Three bosons in a double well, in one dimension

Three bosons (ħ = m = 1) move in the continuum on the whole line, in the potential v(x) = −4.5 exp(−(x + 1.5)²/0.5625) − 5 exp(−(x − 1.5)²/0.5625). They have the Rydberg-dressed repulsion w(r) = 0.5/[1 + r⁶]. E is the lowest level, and E′ the second level.

Bounds, including those on v and orbital energies, are rounded outwards (lower ones down, upper ones up). Gaps come from the printed numbers.

Cutting the line at ±5 with Neumann conditions can only lower E, and v ≥ −0.001 outside. With one, two or three particles out there, their repulsion dropped and the rest bounded as below, the energy is at least −6.069 − 0.001 = −6.070, −3.228 − 2 × 0.001 = −3.230 or −3 × 0.001 = −0.003. So a lower bound for |x| < 5 holds on the whole line, up to −6.070.

Inside the cuts, orbitals 1 to 3 have energies of at least −3.228, −2.835, −0.610. Dropping w gives E ≥ −3 × 3.228 = −9.684.

A preliminary trial state gives E ≤ −8.84. Bazley's inequality w ≥ P[P(w + c)⁻¹P]⁻¹P − c holds for any projection P and shift c > 0. If P keeps the orbital products with energy under the cutoff −8.84 + 3c, all others stay at or above −8.84, and a finite matrix gives the bound. Projected singly, the pairs in the orbitals (1,1,1), even or odd under exchange, would trade means for harmonic means:
pair | number | ⟨w⟩ | 1/⟨1/(w + 0.7)⟩ − 0.7
(1,1) even | 3 | 0.441 | 0.425
First order is about −9.684 + 3 × 0.441 ≈ −8.361. The cutoff −6.74 keeps five states and gives −8.861. The best trial state's main configurations in the first eight orbitals have these uncertified weights.
orbitals | energy | in that matrix's lowest state | in the best trial state
(1,1,2) | −2 × 3.228 − 2.835 = −9.291 | 0.9858 | 0.9857
(1,1,1) | −3 × 3.228 = −9.684 | 0.0141 | 0.0136
all others | – | 0.0001 | 0.0007

Rayleigh–Ritz with walls at ±5 gives upper bounds, and gaps are relative to w's effect, 0.836.
c | cutoff | Neumann states | lower | upper | gap | time
0.7 | −6.74 | 5 | −8.861 | −8.845 | 1.9% | 20 ms
1 | −5.84 | 13 | −8.857 | −8.845 | 1.4% | 20 ms
2 | −2.84 | 43 | −8.8488 | −8.8474 | 0.17% | 30 ms
3 | 0.16 | 112 | −8.84811 | −8.84772 | 0.047% | 30 ms
5 | 6.16 | 358 | −8.84793 | −8.84774 | 0.023% | 60 ms
10 | 21.16 | 1248 | −8.847807 | −8.847775 | 0.0038% | 0.65 s
So −8.847807 ≤ E ≤ −8.847775. Removing particles in turn leaves two particles in [−6.06816, −6.06814], costing 2.779615 to 2.779667, then one particle in [−3.22761, −3.22760], costing 2.84053 to 2.84056.

The same method encloses the other states.
state | bound without w (inside the cuts) | main orbitals and weight | lower | upper | minus E
second level | −9.291 | (1,2,2), over 99% | −8.456620 | −8.456585 | [0.391155, 0.391222]
third level | −8.898 | (1,1,1), 98% | −8.366502 | −8.366431 | [0.481273, 0.481376]

Other repulsions give:
w | E | E′ − E
0.05/[1 + r⁶] | [−9.55069, −9.55068] | [0.30591, 0.30594]
0.125/[1 + r⁶] | [−9.35386, −9.35383] | [0.17769, 0.17774]
0.25/[1 + r⁶] | [−9.07936, −9.07932] | [0.06944, 0.06956]
0.75/[1 + r⁶] | [−8.62694, −8.62672] | [0.38734, 0.38800]